Conditions for an energy difference from 2-RDM bounds: 4 electrons in 4 orbitals of [CH₂=CH···H···CH₂CH=CH₂]⁻ with H1 1.31 Å from C2 and 1.32 Å from C7

The reacting complex [CH₂=CH···H···CH₂CH=CH₂]⁻, with H1 1.31 Å from C2 and 1.32 Å from C7, in a straight line. We keep 4 electrons in 4 localized RHF/6-31G orbitals, and freeze the other 36. Filled in the mean field: 1 = σ(H1–C2), 2 = π(C2–C3). Empty: 3 = π*(C2–C3), 4 = σ*(C2–H1–C7).

H = Σ h_pq E_pq + ½ Σ (pq|rs)(E_pq E_rs − δ_qr E_ps), where E_pq = a_p†a_q + b_p†b_q, and a and b annihilate up and down electrons. Our bounds are for this finite model, defined by these rounded integrals, with h_pq = h_qp, (pq|rs) = (qp|rs) = (rs|pq) and all others zero. All energies are in millihartree.
h11 = −1623, h22 = −1310, h33 = −1130, h44 = −513, h14 = −168, h23 = −176, h34 = −1
(11|11) = 636, (11|22) = 362, (11|33) = 438, (11|44) = 533, (22|22) = 446, (22|33) = 454, (22|44) = 287, (33|33) = 507, (33|44) = 338, (44|44) = 641
(12|12) = 19, (13|13) = 38, (14|14) = 110, (23|23) = 131, (24|24) = 5, (34|34) = 11
(11|14) = 55, (11|23) = 112, (22|14) = 61, (22|23) = −24, (33|14) = 86, (33|23) = 25, (44|14) = −69, (44|23) = 79
(12|13) = 25, (12|24) = 8, (12|34) = 12, (13|24) = 12, (13|34) = 18, (14|23) = 32, (24|34) = 7

Let Δ be the energy of the lowest doublet with 5 electrons less that of the lowest singlet with 4, which is the energy of attaching an electron within these orbitals. The difference of two lower bounds only estimates Δ. A rigorous window takes each lower bound against the other state's upper bound, so its width is the sum of the two gaps. Which conditions narrow it? The variational 2-RDM (two-electron reduced density matrix) lower bound, or bootstrap, is a semidefinite program. Its unknowns are the one- and two-body moments (expectation values), and it minimizes ⟨H⟩ under conditions that the true state meets. The moments that it finds, the minimizer, need not be those of any state. They can be taken real, and averaged over spin rotations. For an open shell, averaging over rotations makes the program smaller but the bound weaker. We start with the sum rules ⟨N⟩ = 4, ⟨E_pq N⟩ = 4⟨E_pq⟩ and ⟨S²⟩ = 0 for the singlet, or ⟨N⟩ = 5, ⟨E_pq N⟩ = 5⟨E_pq⟩ and ⟨S²⟩ = ¾ for the doublet, and with ⟨O†O⟩ ≥ 0 for every O that removes two electrons (the P condition), adds two (Q) or moves one (G). At each step we try further conditions, going on to larger ones, up to a limit, if none gains much. We shortlist them by their results, and from that list keep for both states the cheapest that narrows the window at least nine tenths as much as the best. Where a cost differs between the states we give the larger.

For orbital 1, say, α1 = a1†a1, β1 = b1†b1, α1′ = 1 − α1, n1 = E11, m1 = 2 − n1, S1 is its spin, and z1, s1 and d1 project on zero, single and double occupation. Numbers are computed in floating point unless they are called proved. Proved bounds are rounded outwards. Unproved energies and gains can be off by 1 in their last digit, as we round them so that they add up. Working uses the printed numbers, an expectation value given without working uses the unrounded moments, and a 0 may be a small number rounded.

The upper bounds come from trial states. Their main configurations are given as the number of electrons in each orbital, with their weights rounded down.
With 4 electrons, the lowest singlet eigenvector is at −3407.881, with 2200 96.0%, 2020 3.2%, 0202 0.31%, 1111 0.15%, 0220 0.09%, 2110 0.09%.
With 5 electrons, the lowest doublet eigenvector is at −2912.821, with 2210 97.6%, 1211 1.6%, 0212 0.41%, 2120 0.18%, 1121 0.06%.
They put Δ at 495.060.

Step 1. P, Q and G leave gaps of 1.071 and 0.878. So the difference of the two lower bounds has an error of +0.193, and the window on Δ has width 1.949.

We look at the singlet. We show a few of the moments, rounded, in units of 10⁻⁴. We mostly pick ones that differ a lot from the trial state's, or that a test below depends on.
moment | meaning | trial state | minimizer
z1 | σ(H1–C2) empty | 43 | 48
m1m2 | holes in σ(H1–C2) times holes in π(C2–C3) | 23 | 61
n3n4 | electrons in π*(C2–C3) times electrons in σ*(C2–H1–C7) | 23 | 63
S1·S3 | spin correlation of σ(H1–C2) and π*(C2–C3) | 3 | 6
E41² | a pair from σ(H1–C2) to σ*(C2–H1–C7) | −1138 | −1250
E21E43 | electrons from σ(H1–C2) to π(C2–C3) and from π*(C2–C3) to σ*(C2–H1–C7) | −171 | −209
E41E32 | electrons from σ(H1–C2) to σ*(C2–H1–C7) and from π(C2–C3) to π*(C2–C3) | −578 | −665
Against the trial state, the minimizer changes the terms of H that move no electrons by +1.56. Among the others, it saves most on moving a pair from σ(H1–C2) to σ*(C2–H1–C7) (−1.24), then two electrons from σ(H1–C2) and π(C2–C3) to π*(C2–C3) and σ*(C2–H1–C7) (−0.69), then a pair from π(C2–C3) to π*(C2–C3) (−0.58).

To find the numbered tests, we scan thousands of simple inequalities at the minimizer, and pick a few that it breaks, favouring short ones with a large estimated gain.

(1) W = S1·S4 − 3 S1·S3 vanishes unless σ(H1–C2) has an unpaired electron. If only orbital 4 has one too, W ≥ −¾, and if only 3 has, W ≥ −¾. If both have, W is −½ in the quartet and ½ ± ½√13 in the doublets. So, rounding down, W ≥ −(11/8) s1.
⟨(11/8) s1 + S1·S4 − 3 S1·S3⟩ = (11/8)(13) + (−8) − 3(6) ≈ −8.1, which is impossible. The trial state gives 8.2. Mixing in 8.1/16.3 ≈ 50% of the trial state would repair it, so alone it can close at most that much of the gap.

Erdahl's T2 condition is ⟨O†O + OO†⟩ ≥ 0 for any sum O of products of a creator followed by two annihilators. The three-body terms cancel.
(2) This tests the amplitude for moving two electrons from σ(H1–C2) and π*(C2–C3) to π(C2–C3) and σ*(C2–H1–C7) with the T2 operators u = b1†a1a4, v = b1†a2a3 and w = b2†a1a3, writing (u,v) for ⟨u†v + vu†⟩.
(u,u) = ⟨α1β1′α4 + α1′β1α4′⟩ = ⟨½ m1 − z1 + ⅔ S1·S4⟩ = ½(109) − 48 + ⅔(−8) ≈ 1.2
(v,v) = ⟨β1′α2α3 + β1α2′α3′⟩ = ⟨½ m2 − ¼ m1m2 + ¼ m1n3 − ¼ m2n3 + ⅓ S1·S2 + ⅓ S1·S3 + ⅓ S2·S3⟩ = ½(702) − ¼(61) + ¼(79) − ¼(1387) + ⅓(−7) + ⅓(6) + ⅓(−12) ≈ 4.4
(w,w) = ⟨α1β2′α3 + α1′β2α3′⟩ = ⟨½ m1 − ¼ m1m2 − ¼ m1n3 + ¼ m2n3 + ⅓ S1·S2 + ⅓ S1·S3 + ⅓ S2·S3⟩ = ½(109) − ¼(61) − ¼(79) + ¼(1387) + ⅓(−7) + ⅓(6) + ⅓(−12) ≈ 362
(u,v) = ⟨a1†a4†a3a2⟩ = ⟨⅙ E12E43 − ⅙ E42E13⟩ = ⅙(−13) − ⅙(−6) ≈ −1.2
(u,w) = ⟨−a4†b2†b1a3⟩ = ⟨−⅓ E21E43 − ⅙ E41E23⟩ = −⅓(−209) − ⅙(156) ≈ 44
(v,w) = ⟨−a2†b2†b1a1⟩ = ⟨−½ E21²⟩ = −½(94) = −47
For O = 5u − 3v − w, (O,O) = 25(1.2) + 9(4.4) + 362 − 30(−1.2) − 10(44) + 6(−47) ≈ −254, which is impossible. The trial state gives 7.9.

We look at the doublet.
moment | meaning | trial state | minimizer
z1 | σ(H1–C2) empty | 42 | 50
S1·S3 | spin correlation of σ(H1–C2) and π*(C2–C3) | 31 | 56
S3·S4 | spin correlation of π*(C2–C3) and σ*(C2–H1–C7) | −43 | −53
E41 | an electron from σ(H1–C2) to σ*(C2–H1–C7) | −1594 | −1608
E41² | a pair from σ(H1–C2) to σ*(C2–H1–C7) | −1282 | −1338
Against the trial state, the minimizer changes the terms of H that move no electrons by +1.12. Among the others, it saves most on moving an electron from σ(H1–C2) to σ*(C2–H1–C7) (−0.84), then a pair from σ(H1–C2) to σ*(C2–H1–C7) (−0.61), then two electrons from σ(H1–C2) and π(C2–C3) to π*(C2–C3) and σ*(C2–H1–C7) (−0.41).

(3) W = S1·S4 − S1·S3 vanishes unless σ(H1–C2) has an unpaired electron. If only orbital 4 has one too, W ≥ −¾, and if only 3 has, W ≥ −¼. If both have, W is 0 in the quartet and ±½√3 in the doublets. So, rounding down, W ≥ −⅞ s1.
⟨⅞ s1 + S1·S4 − S1·S3⟩ = ⅞(162) + (−117) − 56 ≈ −31, which is impossible. The trial state gives 4.7.

T1 is like T2, but for products of three annihilators. Braces limit O to some orbitals. Three sets in braces give the orbitals for each of O's three factors. Doublet or quartet limits O to that spin. We can ask that a few orbitals have a positive reduced density matrix, with only the electron numbers and spins that the other orbitals can complete. Its higher moments are new unknowns, shared with any other condition on those orbitals.
A condition's cost is its number of Lagrange multipliers: one for an equation or inequality, and r(r + 1)/2 for each spin block with r rows, which makes 424 for P, Q and G. Its gain is the rise in the bound when we add it and solve again.
To search for good orbitals for a type of condition, we estimate the gains of many choices for one state, solve with up to three of the most promising, and list the best for that state. Other candidates may just take the orbitals of a numbered test. In all we solve with 17 conditions, and list 10.
condition | cost | singlet's gain | doublet's gain | error | width
(1) alone | 1 | 0.019 | 0.265 | +0.439 | 1.665
(3) alone | 1 | 0.010 | 0.423 | +0.606 | 1.516
T2 on {3}†{1}{4} | 4 | 0.000 | 0.549 | +0.742 | 1.400
(2) with any coefficients | 6 | 0.563 | 0.000 | −0.370 | 1.386
density matrix of {1,3} | 15 | 0.029 | 0.157 | +0.321 | 1.763
(2) for every choice of orbitals | 24 | 0.485 | 0.000 | −0.292 | 1.464
(3) for every choice of orbitals | 24 | 0.011 | 0.423 | +0.605 | 1.515
quartet T2 on {1,2,3} | 45 | 0.503 | 0.000 | −0.310 | 1.446
T2 on {1,2}†{1}{3,4} | 46 | 0.092 | 0.036 | +0.137 | 1.821
T1 on {2,3}{2,3}{1,3,4} | 58 | 0.454 | 0.008 | −0.253 | 1.487
We keep T2 on {3}†{1}{4}, and the gaps become 1.071 and 0.329. The window is narrower, but the two errors cancel less well than before.

Step 2. The singlet has the larger gap.
moment | meaning | trial state | minimizer
z1 | σ(H1–C2) empty | 43 | 48
z2 | π(C2–C3) empty | 330 | 342
m1m2 | holes in σ(H1–C2) times holes in π(C2–C3) | 23 | 61
n3n4 | electrons in π*(C2–C3) times electrons in σ*(C2–H1–C7) | 23 | 63
E41² | a pair from σ(H1–C2) to σ*(C2–H1–C7) | −1138 | −1250

The negative eigenvalues of the whole T1 matrix, over spin orbitals, add up to −151 in those units, with most weight on products of the orbitals 124 (15%), 123 (15%), 134 (14%) and 234 (12%). Those of T2 add up to −875, led by 3†14 (8%), 2†14 (8%), 1†23 (8%) and 4†23 (7%).

(4) W = S1·S2 − 2 S1·S3 vanishes unless σ(H1–C2) has an unpaired electron. If only orbital 2 has one too, W ≥ −¾, and if only 3 has, W ≥ −½. If both have, W is −¼ in the quartet and ¼ ± ½√7 in the doublets. So, rounding down, W ≥ −(9/8) s1.
⟨(9/8) s1 + S1·S2 − 2 S1·S3⟩ = (9/8)(13) + (−7) − 2(6) ≈ −4.4, which is impossible. The trial state gives 3.9. So alone it can close at most 4.4/8.3 ≈ 53% of the gap.

(5) This tests the amplitude for moving two electrons from σ(H1–C2) and π*(C2–C3) to π(C2–C3) and σ*(C2–H1–C7) with the T2 operators u = b2†a2a3, v = b2†a1a4 and w = b1†a2a4.
(u,u) = ⟨α2β2′α3 + α2′β2α3′⟩ = ⟨½ m2 − z2 + ⅔ S2·S3⟩ = ½(702) − 342 + ⅔(−12) = 1
(v,v) = ⟨α1β2′α4 + α1′β2α4′⟩ = ⟨½ m1 − ¼ m1m2 − ¼ m1n4 + ¼ m2n4 + ⅓ S1·S2 + ⅓ S1·S4 + ⅓ S2·S4⟩ = ½(109) − ¼(61) − ¼(186) + ¼(59) + ⅓(−7) + ⅓(−8) + ⅓(5) ≈ 4.2
(w,w) = ⟨β1′α2α4 + β1α2′α4′⟩ = ⟨½ m2 − ¼ m1m2 + ¼ m1n4 − ¼ m2n4 + ⅓ S1·S2 + ⅓ S1·S4 + ⅓ S2·S4⟩ = ½(702) − ¼(61) + ¼(186) − ¼(59) + ⅓(−7) + ⅓(−8) + ⅓(5) ≈ 364
(u,v) = ⟨a1†a4†a3a2⟩ = ⟨⅙ E12E43 − ⅙ E42E13⟩ = ⅙(−13) − ⅙(−6) ≈ −1.2
(u,w) = ⟨−a4†b2†b1a3⟩ = ⟨−⅓ E21E43 − ⅙ E41E23⟩ = −⅓(−209) − ⅙(156) ≈ 44
(v,w) = ⟨−a2†b2†b1a1⟩ = ⟨−½ E21²⟩ = −½(94) = −47
For O = 5u − 3v − w, (O,O) = 25(1) + 9(4.2) + 364 − 30(−1.2) − 10(44) + 6(−47) ≈ −259, which is impossible. The trial state gives 11.2.

We solve with 12 conditions, and list 8.
condition | cost | singlet's gain | doublet's gain | error | width
(5) alone | 1 | 0.388 | 0.000 | +0.354 | 1.012
(4) alone | 1 | 0.016 | 0.000 | +0.726 | 1.384
quartet T2 on {2,3} | 3 | 0.004 | 0.000 | +0.738 | 1.396
quartet T1 | 10 | 0.000 | 0.000 | +0.742 | 1.400
T1 on {1}{4}{2,3} | 13 | 0.188 | 0.000 | +0.554 | 1.212
(4) for every choice of orbitals | 24 | 0.019 | 0.000 | +0.723 | 1.381
(5) for every choice of orbitals | 24 | 0.485 | 0.000 | +0.257 | 0.915
T2 on {1,2}†{4}{1,2,4} | 65 | 0.137 | 0.009 | +0.614 | 1.254
We keep (5) for every choice of orbitals, and the gaps become 0.586 and 0.329.

Step 3. The singlet has the larger gap. The unit is now 10⁻⁵.
moment | meaning | trial state | minimizer
m1m2 | holes in σ(H1–C2) times holes in π(C2–C3) | 228 | 657
n3n4 | electrons in π*(C2–C3) times electrons in σ*(C2–H1–C7) | 228 | 616
E41n3 | an electron from σ(H1–C2) to σ*(C2–H1–C7), times electrons in π*(C2–C3) | −517 | −721
E31E42 | electrons from σ(H1–C2) to π*(C2–C3) and from π(C2–C3) to σ*(C2–H1–C7) | −1536 | −3460
E31E43 | electrons from σ(H1–C2) to π*(C2–C3) and from π*(C2–C3) to σ*(C2–H1–C7) | 148 | 76

(6) This tests the amplitude for moving an electron from σ(H1–C2) to σ*(C2–H1–C7) with the T2 operators u = b3†a3a4, v = b4†a1a4 and w = b4†a2a3.
(u,u) = ⟨α3β3′α4 + α3′β3α4′⟩ = ⟨½ n3 − d3 + ⅔ S3·S4⟩ = ½(7184) − 3437 + ⅔(−148) ≈ 56
(v,v) = ⟨α1α4β4′ + α1′α4′β4⟩ = ⟨½ n4 − d4 + ⅔ S1·S4⟩ = ½(949) − 345 + ⅔(−49) ≈ 97
(w,w) = ⟨α2α3β4′ + α2′α3′β4⟩ = ⟨½ n3 − ¼ m2n3 + ¼ m2n4 − ¼ n3n4 + ⅓ S2·S3 + ⅓ S2·S4 + ⅓ S3·S4⟩ = ½(7184) − ¼(13665) + ¼(501) − ¼(616) + ⅓(−86) + ⅓(3) + ⅓(−148) = 70
(u,v) = ⟨−a3†b4†b3a1⟩ = ⟨−⅙ E41n3 − ⅓ E31E43⟩ = −⅙(−721) − ⅓(76) ≈ 95
(u,w) = ⟨a4†b4†b3a2⟩ = ⟨½ E42E43⟩ = ½(−27) = −13.5
(v,w) = ⟨a1†a4†a3a2⟩ = ⟨⅙ E12E43 − ⅙ E42E13⟩ = ⅙(−247) − ⅙(75) ≈ −54
For O = 2u − 2v − w, (O,O) = 4(56) + 4(97) + 70 − 8(95) − 4(−13.5) + 4(−54) = −240, which is impossible. The trial state gives 70. So alone it can close at most 240/310 ≈ 77% of the gap.

We solve with 23 conditions, and list 11.
condition | cost | singlet's gain | doublet's gain | error | width
(6) alone | 1 | 0.044 | 0.000 | +0.213 | 0.871
T1 on {1,2} | 3 | 0.000 | 0.000 | +0.257 | 0.915
quartet T1 | 10 | 0.000 | 0.000 | +0.257 | 0.915
density matrix of {1,4} | 15 | 0.001 | 0.063 | +0.319 | 0.851
(6) for every choice of orbitals | 24 | 0.053 | 0.000 | +0.204 | 0.862
T1 on {1,2,3} | 37 | 0.204 | 0.000 | +0.053 | 0.711
T2 on {1,4}†{1}{2,3} | 46 | 0.071 | 0.002 | +0.188 | 0.842
T2 on {1,4}†{3}{1,4} | 46 | 0.000 | 0.128 | +0.385 | 0.787
density matrix of {1,2,3} | 78 | 0.347 | 0.092 | +0.002 | 0.476
T2 on {1,2,3}†{2}{1,3} | 99 | 0.199 | 0.000 | +0.058 | 0.716
T1 on {1,2,3}{1,2,3}{2,3,4} | 163 | 0.530 | 0.095 | −0.178 | 0.290
We keep T1 on {1,2,3}{1,2,3}{2,3,4}, and the gaps become 0.056 and 0.234.

Step 4. The doublet has the larger gap.
moment | meaning | trial state | minimizer
m2 | holes in π(C2–C3) | 262 | 297
m1n4 | holes in σ(H1–C2) times electrons in σ*(C2–H1–C7) | 3381 | 3457
S3·S4 | spin correlation of π*(C2–C3) and σ*(C2–H1–C7) | −430 | −395
E41 | an electron from σ(H1–C2) to σ*(C2–H1–C7) | −15945 | −15922
E41² | a pair from σ(H1–C2) to σ*(C2–H1–C7) | −12817 | −12965

(7) X = n4 − m1, the electrons in σ(H1–C2) and σ*(C2–H1–C7) less 2, takes integer values, so X² ≥ X.
⟨X⟩ = ⟨n4 − m1⟩ = 2588 − 2542 = 46
⟨X²⟩ = ⟨m1 + n4 + 2 z1 + 2 d4 − 2 m1n4⟩ = 2542 + 2588 + 2(445) + 2(450) − 2(3457) = 6
⟨½X(X − 1)⟩ = ½(6) − ½(46) = −20, which is impossible. The trial state gives 2.8.

We solve with 11 conditions, and list 6.
condition | cost | singlet's gain | doublet's gain | error | width
(7) for every choice of orbitals | 6 | 0.000 | 0.038 | −0.140 | 0.252
quartet T1 | 10 | 0.000 | 0.000 | −0.178 | 0.290
density matrix of {1,4} | 15 | 0.000 | 0.039 | −0.139 | 0.251
T1 on {1,3,4} | 37 | 0.005 | 0.120 | −0.063 | 0.165
quartet T2 on {1,3,4} | 45 | 0.007 | 0.039 | −0.146 | 0.244
T2 on {1,4}†{1,3}{3,4} | 126 | 0.006 | 0.069 | −0.115 | 0.215
We keep T1 on {1,3,4}, and the gaps become 0.051 and 0.114.

T2′ extends T2 by letting each of its two squares add its own single annihilators, on any of the same orbitals, to O.
For comparison, P, Q and G would leave 0.023 and 0.042 with all of T1 at a cost of 220, or 0.000 and 0.000 with all of T2′ at a cost of 2928.

For the member of the multiplet with Sz = S, which S₊ annihilates, instead of the average over rotations, P, Q and G alone would cost 1156 and leave an energy gap of 0.008 for the doublet.

For the conditions that we kept, the Lagrange multipliers write H as a constant plus terms with nonnegative expectation values (a sum-of-squares certificate, too long to print). Rounding them and the trial states, checking in exact arithmetic and rounding the result outwards proves −3407.933 ≤ E(singlet) ≤ −3407.881 and −2912.936 ≤ E(doublet) ≤ −2912.821.
So 494.945 ≤ Δ ≤ 495.112.